Choosing N-representability conditions beyond P, Q and G: 9 electrons in 8 orbitals of CH₂=N···H···H with H1 1.72 Å from N and 0.82 Å from H6

The reacting complex CH₂=N···H···H, with H1 1.72 Å from N and 0.82 Å from H6, in a straight line. It lies in the xy plane. Bond lengths in Å: N–C 1.25; C–H5 1.08. We keep 9 electrons in 8 atom-centred combinations of ROHF/cc-pVDZ orbitals of the doublet, and freeze the other 8. They are 1 = sp(C→H5), 2 = s(H5), 3 = sp(N), 4 = s(H1), 5 = s(H6), 6 = pz(N), 7 = pz(C), 8 = p(N).

H = Σ h_pq E_pq + ½ Σ (pq|rs)(E_pq E_rs − δ_qr E_ps), where E_pq = a_p†a_q + b_p†b_q, and a and b annihilate up and down electrons. Our bounds are for this finite model, defined by these rounded integrals, with h_pq = h_qp, (pq|rs) = (qp|rs) = (rs|pq) and all others zero. Repulsion integrals under 3 were replaced by their mean field. All energies are in millihartree.
h11 = −3193, h22 = −2463, h33 = −3983, h44 = −2683, h55 = −2096, h66 = −3760, h77 = −3024, h88 = −3751, h12 = −397, h13 = 28, h14 = −13, h15 = 2, h18 = 132, h23 = −14, h24 = −10, h25 = 4, h28 = 2, h34 = −91, h35 = 1, h38 = −83, h45 = −301, h48 = −61, h58 = 1, h67 = −100
(11|11) = 824, (11|22) = 507, (11|33) = 294, (11|44) = 195, (11|55) = 145, (11|66) = 344, (11|77) = 613, (11|88) = 351, (22|22) = 802, (22|33) = 219, (22|44) = 149, (22|55) = 117, (22|66) = 245, (22|77) = 376, (22|88) = 252, (33|33) = 787, (33|44) = 335, (33|55) = 210, (33|66) = 663, (33|77) = 306, (33|88) = 648, (44|44) = 818, (44|55) = 469, (44|66) = 301, (44|77) = 208, (44|88) = 319, (55|55) = 765, (55|66) = 196, (55|77) = 154, (55|88) = 201, (66|66) = 729, (66|77) = 363, (66|88) = 642, (77|77) = 610, (77|88) = 356, (88|88) = 701
(12|12) = 16, (17|17) = 65, (18|18) = 4, (27|27) = 5, (34|34) = 4, (36|36) = 100, (37|37) = 3, (38|38) = 96, (45|45) = 12, (48|48) = 5, (67|67) = 7, (68|68) = 36
(11|12) = 6, (11|13) = −5, (11|14) = 9, (11|18) = 15, (11|23) = −7, (11|38) = −5, (11|48) = −6, (11|67) = −17, (22|12) = 30, (22|13) = −5, (22|14) = 5, (22|18) = 7, (22|23) = −12, (22|25) = 3, (22|38) = −12, (22|48) = −4, (22|67) = −6, (33|12) = −6, (33|13) = 3, (33|18) = 6, (33|23) = 7, (33|28) = −8, (33|34) = −5, (33|35) = 15, (33|38) = 14, (33|45) = −9, (33|48) = −12, (33|58) = 9, (33|67) = −23, (44|12) = −6, (44|13) = 3, (44|14) = −4, (44|18) = −3, (44|23) = 3, (44|24) = −5, (44|34) = −18, (44|35) = −4, (44|38) = 55, (44|48) = 11, (44|58) = −4, (55|12) = −3, (55|24) = −3, (55|34) = −14, (55|38) = 23, (55|58) = 5, (66|12) = −8, (66|23) = 4, (66|28) = −6, (66|34) = −4, (66|35) = 11, (66|38) = 12, (66|45) = −7, (66|48) = −17, (66|58) = 9, (66|67) = −13, (77|12) = −11, (77|14) = 5, (77|18) = 3, (77|23) = −5, (77|48) = −4, (77|67) = −10, (88|12) = −8, (88|23) = 3, (88|28) = −7, (88|35) = 10, (88|38) = 13, (88|45) = −9, (88|48) = −18, (88|58) = 10, (88|67) = −12
(13|38) = 6, (16|17) = −6, (16|36) = −3, (17|36) = 6, (17|37) = −5, (17|68) = −4, (18|67) = −3, (36|37) = −12, (38|45) = −3, (38|48) = 7

How cheaply can we bound the energy E of the lowest doublet to within 0.7? The variational 2-RDM (two-electron reduced density matrix) lower bound, or bootstrap, is a semidefinite program. Its unknowns are the one- and two-body moments (expectation values), and it minimizes ⟨H⟩ under conditions that the true state meets. The moments that it finds, the minimizer, need not be those of any state. They can be taken real, and averaged over spin rotations and the changes of orbitals' signs that leave H unchanged. For an open shell, averaging over rotations makes the program smaller but the bound weaker. We start with the sum rules ⟨N⟩ = 9, ⟨E_pq N⟩ = 9⟨E_pq⟩ and ⟨S²⟩ = ¾, and with ⟨O†O⟩ ≥ 0 for every O that removes two electrons (the P condition), adds two (Q) or moves one (G). At each step we try further conditions, going on to larger ones, up to a limit, if none gains much. We shortlist them by their results, and from that list keep the cheapest that meets the target, or else the cheapest that gains at least half as much as the best.

For orbital 1, say, α1 = a1†a1, β1 = b1†b1, α1′ = 1 − α1, n1 = E11, q1 = n1 − 1, S1 is its spin, and s1 projects on single occupation. A configuration lists the number of electrons in each orbital. The upper bound comes from a trial state, here the lowest doublet eigenvector, at −18102.47. Its main configurations, with their weights rounded down, are 11211111 21.7%, 20211111 9.9%, 11202111 7.5%, 11220111 6.0%, 11211201 5.7%, 02211111 5.6%. Numbers are computed in floating point unless they are called proved. Proved bounds are rounded outwards. Unproved energies and gains can be off by 1 in their last digit, as we round them so that they add up. Working uses the printed numbers, an expectation value given without working uses the unrounded moments, and a 0 may be a small number rounded.

Step 1. P, Q and G give −18117.56, which leaves a gap of 15.09. We show a few of the moments, rounded, in units of 10⁻⁴. We mostly pick ones that differ a lot from the trial state's, or that a test below depends on.
moment | meaning | trial state | minimizer
q7q8 | excess electrons in pz(C) times excess electrons in p(N) | 161 | 361
S1·S2 | spin correlation of sp(C→H5) and s(H5) | −4069 | −4156
S1·S8 | spin correlation of sp(C→H5) and p(N) | −406 | −549
S4·S8 | spin correlation of s(H1) and p(N) | −353 | −494
S6·S8 | spin correlation of pz(N) and p(N) | 572 | 805
E81 | an electron from sp(C→H5) to p(N) | −2325 | −2562
E84 | an electron from s(H1) to p(N) | 1970 | 2079
Against the trial state, the minimizer changes the terms of H that move no electrons by −13.0. Among the others, it saves most on moving an electron from sp(C→H5) to p(N) (−7.3), then an electron from s(H1) to p(N) (−2.9).

Erdahl's T2 condition is ⟨O†O + OO†⟩ ≥ 0 for any sum O of products of a creator followed by two annihilators. The three-body terms cancel. The negative eigenvalues of the whole T2 matrix, over spin orbitals, add up to −13995 in those units, with most weight on products of the orbitals 6†67 (2%), 8†67 (2%), 7†12 (2%) and 7†67 (2%).

To find the numbered tests, we scan thousands of simple inequalities at the minimizer, and pick a few that it breaks, favouring short ones with a large estimated gain. For contrast, we sometimes add one that it meets.

(1) This tests the spins and occupations of pz(N), pz(C) and p(N) with the T2 operators u = a8†a6a7, v = b8†b6a7 and w = b8†a6b7, writing (u,v) for ⟨u†v + vu†⟩.
(u,u) = ⟨α6α7α8′ + α6′α7′α8⟩ = ⟨α8 + α6α7 − α6α8 − α7α8⟩ = 5077 + 42 − 2895 − 2211 = 13
(v,v) = ⟨β6α7β8′ + β6′α7′β8⟩ = ⟨β8 + β6α7 − β6β8 − α7β8⟩ = 5077 + 3408 − 2895 − 2737 = 2853
(w,w) = ⟨α6β7β8′ + α6′β7′β8⟩ = ⟨β8 + α6β7 − α6β8 − β7β8⟩ = 5077 + 3408 − 2358 − 2211 = 3916
(u,v) = ⟨a6†b8†b6a8⟩ = −537
(u,w) = ⟨a7†b8†b7a8⟩ = 526
(v,w) = ⟨−a6†b7†b6a7⟩ = −3366
For O = 8u + 5v + 3w, (O,O) = 64(13) + 25(2853) + 9(3916) + 80(−537) + 48(526) + 30(−3366) = −11291, which is impossible. The trial state gives 2798.

(2) X = α1 + α2 + α8 − 1 takes integer values, so X(X − 1) ≥ 0.
⟨½X(X − 1)⟩ = ⟨1 − α1 − α2 − α8 + α1α2 + α1α8 + α2α8⟩ = 10000 − 5596 − 4394 − 5077 + 161 + 2552 + 2338 = −16, which is impossible. The trial state gives 9.1.

T2′ extends T2 by letting each of its two squares add its own single annihilators, on any of the same orbitals, to O. Braces limit O to some orbitals. Three sets in braces give the orbitals for each of O's three factors. We can ask that a few orbitals have a positive reduced density matrix, with only the electron numbers and spins that the other orbitals can complete. Its higher moments are new unknowns, shared with any other condition on those orbitals. Three-positivity is ⟨O†O⟩ ≥ 0 for every O with terms of degree one and three, with the three-body moments as new unknowns.
A condition's cost is its number of Lagrange multipliers: one for an equation or inequality, and r(r + 1)/2 for each spin block with r rows, which makes 6304 for P, Q and G. Its least eigenvalue is that of its matrix at the current minimizer, in the moments' units, with a row for each distinct product of operators. Its gain is the rise in the bound when we add it and solve again. A density matrix has a row for each allowed state. Higher moments are chosen to make the least eigenvalue as large as possible, even where kept conditions share them.
To search for good orbitals for a type of condition, we estimate the gains of many choices, solve with up to three of the most promising, and list the best. Other candidates may just take the orbitals of a numbered test. In all we solve with 12 conditions, and list 8.
condition | cost | least eigenvalue | gain
(2) for every choice of orbitals | 56 | – | 0.13
(1) for every choice of orbitals | 336 | – | 0.92
density matrices of {1,2,8}, {2,6,7}, {3,6,7} and {6,7,8} | 420 | −12 | 2.84
T2 on {6,7,8} | 423 | −152 | 1.17
density matrix of {1,2,7,8} | 944 | −1.1 | 3.55
three-positivity on {6,7,8} | 1094 | −92 | 1.44
T2 on {1,2,3,8}†{6,7}{1,2,7} | 1200 | −159 | 2.16
T2′ on {1,2,3,6,7}†{1,2}{1,8} | 1248 | −48 | 1.69
We keep the density matrices of {1,2,8}, {2,6,7}, {3,6,7} and {6,7,8}, and the gap falls to 12.25.

Step 2.
moment | meaning | trial state | minimizer
q1q7 | excess electrons in sp(C→H5) times excess electrons in pz(C) | −322 | −421
S1·S6 | spin correlation of sp(C→H5) and pz(N) | −188 | −334
S1·S7 | spin correlation of sp(C→H5) and pz(C) | 180 | 334
E81 | an electron from sp(C→H5) to p(N) | −2325 | −2497
E84 | an electron from s(H1) to p(N) | 1970 | 2109

T1 is like T2, but for products of three annihilators. The negative eigenvalues of T1 add up to −2422, led by 127 (7%), 128 (7%), 126 (6%) and 456 (5%). Those of T2 add up to −11181, led by 7†12 (2%), 6†12 (2%), 8†12 (2%) and 7†67 (1%).

(3) This tests the amplitude for moving an electron from s(H5) to p(N) with the T1 operators u = a1a2b7, v = a1b7a8 and w = b1a2a7.
(u,u) = ⟨α1α2β7 + α1′α2′β7′⟩ = ⟨1 − α1 − α2 − β7 + α1α2 + α1β7 + α2β7⟩ = 98
(v,v) = ⟨α1β7α8 + α1′β7′α8′⟩ = ⟨1 − α1 − β7 − α8 + α1β7 + α1α8 + β7α8⟩ = 2365
(w,w) = ⟨β1α2α7 + β1′α2′α7′⟩ = ⟨1 − β1 − α2 − α7 + β1α2 + β1α7 + α2α7⟩ = 2631
(u,v) = ⟨a8†a2 − a8†a2α1 − a8†a2β7⟩ = −471
(u,w) = ⟨−a1†b7†b1a7⟩ = 223
(v,w) = 0
For O = 10u + 2v − w, (O,O) = 100(98) + 4(2365) + 2631 + 40(−471) − 20(223) − 4(0) = −1409, which is impossible. The trial state gives 2472.

(4) W = 8 S6·S7 + 3 S7·S8 vanishes unless pz(C) has an unpaired electron. If only orbital 6 has one too, W ≥ −6, and if only 8 has, W ≥ −9/4. If both have, W is 11/4 in the quartet and −25/4 or ¾ in the doublets. So W ≥ −(25/4) s7.
⟨(25/4) s7 + 8 S6·S7 + 3 S7·S8⟩ = (25/4)(6786) + 8(−4980) + 3(−765) = 277.5, so it holds. The trial state gives 522.

The Brillouin conditions are ⟨[H, E_pq]⟩ = 0, which holds in any eigenstate.
We solve with 13 conditions, and list 9.
condition | cost | least eigenvalue | gain
T1 on {1}{7}{2,8} | 13 | −23 | 0.24
Brillouin conditions | 28 | – | 0.07
density matrix of {4,5,8} | 105 | −0.42 | 0.02
T1 on {6,7}{1,2,8}{1,2,8} | 192 | −51 | 1.79
T1 on {1,2,7,8} | 220 | −24 | 0.38
density matrices of {1,2,3}, {1,2,4}, {1,3,4} and {4,5,8} | 420 | −0.67 | 0.04
T1 on {1,2,6,7,8} | 875 | −51 | 2.04
density matrix of {1,2,7,8} | 944 | −0.93 | 3.03
T2 on {6,7}†{1,2,8}{1,2,3,4,8} | 1074 | −45 | 1.53
We keep T1 on {6,7}{1,2,8}{1,2,8}, and the gap falls to 10.46.

Step 3.
moment | meaning | trial state | minimizer
S1·S8 | spin correlation of sp(C→H5) and p(N) | −406 | −513
S4·S8 | spin correlation of s(H1) and p(N) | −353 | −494
S5·S8 | spin correlation of s(H6) and p(N) | 324 | 437
E81 | an electron from sp(C→H5) to p(N) | −2325 | −2489
E16E87 | electrons from pz(N) to sp(C→H5) and from pz(C) to p(N) | −60 | −237

The negative eigenvalues of T1 add up to −2196, led by 128 (7%), 456 (6%), 458 (4%) and 345 (4%). Those of T2 add up to −9633, led by 7†12 (2%), 6†12 (2%), 7†45 (2%) and 7†67 (2%).

(5) This tests the amplitude for moving two electrons from pz(N) and pz(C) to sp(C→H5) and p(N) with the T1 operators u = a1a2a8 and v = a2a6a7.
(u,u) = ⟨α1α2α8 + α1′α2′α8′⟩ = ⟨1 − α1 − α2 − α8 + α1α2 + α1α8 + α2α8⟩ = 10000 − 5593 − 4391 − 5091 + 158 + 2577 + 2342 = 2
(v,v) = ⟨α2α6α7 + α2′α6′α7′⟩ = ⟨1 − α2 − α6 − α7 + α2α6 + α2α7 + α6α7⟩ = 10000 − 4391 − 5340 − 4686 + 2393 + 2001 + 61 = 38
(u,v) = ⟨−a1†a8†a7a6⟩ = 38
For O = 2u − v, (O,O) = 4(2) + 38 − 4(38) = −106, which is impossible. The trial state gives 59. Mixing in 106/165 ≈ 64% of the trial state would repair it, so alone it can close at most that much of the gap.

We solve with 21 conditions, and list 12. From a long list like this one we also drop some at random, but never the best of all.
condition | cost | least eigenvalue | gain
(5) alone | 1 | – | 0.05
(5) with any coefficients | 3 | −23 | 0.06
density matrices of {1,2,3}, {1,2,4} and {4,5,8} | 315 | −1.6 | 0.06
density matrix of {1,2,3,8} | 944 | −0.50 | 1.69
density matrix of {1,2,7,8} | 944 | −0.55 | 1.55
T2′ on {6,7}†{1,2}{2,3,5,8} | 1095 | −25 | 0.62
T1 on {1,2,8}{1,6,8}{1,2,3,7,8} | 1171 | −28 | 1.41
T1 on {1,2,3,6,7,8} | 2695 | −38 | 2.24
T2 on {1,6,7}†{1,2,7,8}{1,2,6,7,8} | 3093 | −34 | 0.58
T1 on {1,2,3,4,5,7,8} | 6958 | −54 | 2.79
T2′ on {1,2,3,7,8}†{2,6,7}{1,2,7,8} | 7363 | −62 | 2.49
T2 on {1,2,6,7,8}†{1,6,7,8}{2,6,7,8} | 7945 | −58 | 0.83
We keep the density matrix of {1,2,3,8}, and the gap falls to 8.77.

Step 4.
moment | meaning | trial state | minimizer
S2·S7 | spin correlation of s(H5) and pz(C) | −215 | −303
S4·S8 | spin correlation of s(H1) and p(N) | −353 | −509
S5·S8 | spin correlation of s(H6) and p(N) | 324 | 447
E81 | an electron from sp(C→H5) to p(N) | −2325 | −2451
E84 | an electron from s(H1) to p(N) | 1970 | 2127
Against the trial state, the minimizer changes the terms of H that move no electrons by −5.1. Among the others, it saves most on moving an electron from s(H1) to p(N) (−4.1), then an electron from sp(C→H5) to p(N) (−3.9), then an electron from sp(N) to s(H1) (−1.8).

The negative eigenvalues of T1 add up to −2018, led by 456 (7%), 128 (7%), 458 (5%) and 457 (4%).

We solve with 5 conditions, and list 3.
condition | cost | least eigenvalue | gain
T1 on {1,3,4,5,8} | 875 | −32 | 1.09
density matrices of {1,2,7,8} and {3,4,5,8} | 1888 | −0.84 | 3.21
T1 on {2,5,8}{2,4,6,7,8}{1,2,3,4,5,6} | 7051 | −62 | 1.89
We keep the density matrices of {1,2,7,8} and {3,4,5,8}, and the gap falls to 5.56.

Step 5.
moment | meaning | trial state | minimizer
S3·S7 | spin correlation of sp(N) and pz(C) | −15 | −54
S4·S8 | spin correlation of s(H1) and p(N) | −353 | −427
E81 | an electron from sp(C→H5) to p(N) | −2325 | −2410
E84 | an electron from s(H1) to p(N) | 1970 | 2096
E43E84 | electrons from sp(N) to s(H1) and from s(H1) to p(N) | 698 | 834

The negative eigenvalues of T1 add up to −1637, led by 456 (10%), 128 (7%), 458 (5%) and 678 (5%). Those of T2 add up to −6878, led by 7†45 (3%), 8†67 (3%), 8†45 (2%) and 6†67 (2%).

(6) This tests the amplitude for moving an electron from sp(N) to p(N) with the T1 operators u = a4a5a8, v = a3a4a5 and w = a1a5a8.
(u,u) = ⟨α4α5α8 + α4′α5′α8′⟩ = ⟨1 − α4 − α5 − α8 + α4α5 + α4α8 + α5α8⟩ = 92
(v,v) = ⟨α3α4α5 + α3′α4′α5′⟩ = ⟨α3′ − α3′α4 − α3′α5 + α4α5⟩ = 104
(w,w) = ⟨α1α5α8 + α1′α5′α8′⟩ = ⟨1 − α1 − α5 − α8 + α1α5 + α1α8 + α5α8⟩ = 2399
(u,v) = ⟨−a8†a3 + a8†a3α4 + a8†a3α5⟩ = −97
(u,w) = ⟨−a4†a1 + a4†a1α5 + a4†a1α8⟩ = 170
(v,w) = ⟨−a1†a8†a4a3⟩ = 10
For O = 18u + 16v − w, (O,O) = 324(92) + 256(104) + 2399 + 576(−97) − 36(170) − 32(10) = −3481, which is impossible. The trial state gives 2001.

We solve with 11 conditions, and list 9.
condition | cost | least eigenvalue | gain
Brillouin conditions | 28 | – | 0.22
T1 on {5}{1,4}{3,8} | 46 | −12 | 0.30
density matrices of {1,2,4}, {1,2,5}, {1,2,6} and {1,3,4} | 420 | 0.04 | 0.00
three-positivity on {1,2,4} | 1094 | 0.41 | 0.00
T1 on {1,2}{2,3,6,7,8}{3,4,6,7,8} | 2341 | −35 | 0.19
T1 on {2,5,8}{2,4,6,7,8}{1,2,3,4,5,6} | 7051 | −56 | 0.84
T2 on {1,2,3,4,5,6,7,8}†{4,6,7}{5,6,7,8} | 15508 | −84 | 0.26
all of T1 | 15792 | −71 | 1.64
T2 on {1,2,3,4,5,6,7,8}†{2,4,5,6,7,8}{2,4,5,6,7,8} | 48876 | −105 | 0.62
We keep T1 on {2,5,8}{2,4,6,7,8}{1,2,3,4,5,6}, and the gap falls to 4.72.

Step 6.
moment | meaning | trial state | minimizer
S4·S8 | spin correlation of s(H1) and p(N) | −353 | −425
S5·S6 | spin correlation of s(H6) and pz(N) | 26 | −14
S5·S7 | spin correlation of s(H6) and pz(C) | −28 | 15
E81 | an electron from sp(C→H5) to p(N) | −2325 | −2404
E84 | an electron from s(H1) to p(N) | 1970 | 2083

The negative eigenvalues of T1 add up to −512, led by 458 (8%), 667 (6%), 677 (5%) and 128 (4%).

condition | cost | least eigenvalue | gain
density matrices of {1,2,4}, {1,2,5}, {1,2,6} and {1,3,4} | 420 | 0.02 | 0.00
all of T1 | 15792 | −32 | 0.80
three-positivity on {1,3,6,7,8} | 21330 | −28 | 0.90
We keep all of T1, and the gap falls to 3.92.

Step 7.
moment | meaning | trial state | minimizer
S4·S8 | spin correlation of s(H1) and p(N) | −353 | −416
S5·S6 | spin correlation of s(H6) and pz(N) | 26 | −22
S5·S7 | spin correlation of s(H6) and pz(C) | −28 | 20
E81 | an electron from sp(C→H5) to p(N) | −2325 | −2381
E84 | an electron from s(H1) to p(N) | 1970 | 2065
Against the trial state, the minimizer changes the terms of H that move no electrons by −2.7. Among the others, it saves most on moving an electron from s(H1) to p(N) (−2.4), then an electron from sp(C→H5) to p(N) (−1.7), then an electron from sp(N) to s(H1) (−0.8).

The negative eigenvalues of T2 add up to −1025, led by 3†36 (4%), 5†45 (3%), 3†34 (3%) and 3†37 (3%).

condition | cost | least eigenvalue | gain
three-positivity on {1,3,6,7,8} | 21330 | −17 | 0.62
T2′ on {1,2,3,4,6,8}†{1,3,5,6,8}{3,4,6,7,8} | 41008 | −28 | 1.51
We keep T2′ on {1,2,3,4,6,8}†{1,3,5,6,8}{3,4,6,7,8}, and the gap falls to 2.41.

In one more step we solve with 4 conditions, but the one that we would keep narrows the gap by only 5%. We stop without it.

These seven additions cost 67295, and fall short of the target. Leaving out each addition in turn would lose 0.09, 0.00, 0.50, 1.06, 0.00, 0.31 and 1.51. For comparison, P, Q and G would leave 5.49 with all of T1 at a cost of 15792, or 0.64 with all of T2′ at a cost of 164856.

For the member of the multiplet with Sz = S, which S₊ annihilates, instead of the average over rotations, P, Q and G alone would cost 18200 and leave an energy gap of 8.42.

For the conditions that we kept, the Lagrange multipliers write H as a constant plus terms with nonnegative expectation values (a sum-of-squares certificate, too long to print). Rounding them and the trial state, checking in exact arithmetic and rounding the result outwards proves −18104.89 ≤ E ≤ −18102.47.
Evaluating the certificate in the trial state shows where the remaining gap is, rounded so as to add up: 0.02 in P, 0.06 in Q, 0.62 in G, 0.06 in the density matrices of {1,2,8}, {2,6,7}, {3,6,7} and {6,7,8}, 0.16 in the density matrix of {1,2,3,8}, 0.32 in the density matrices of {1,2,7,8} and {3,4,5,8}, 0.43 in all of T1 and 0.74 in T2′ on {1,2,3,4,6,8}†{1,3,5,6,8}{3,4,6,7,8}. The other conditions have under 0.01 each.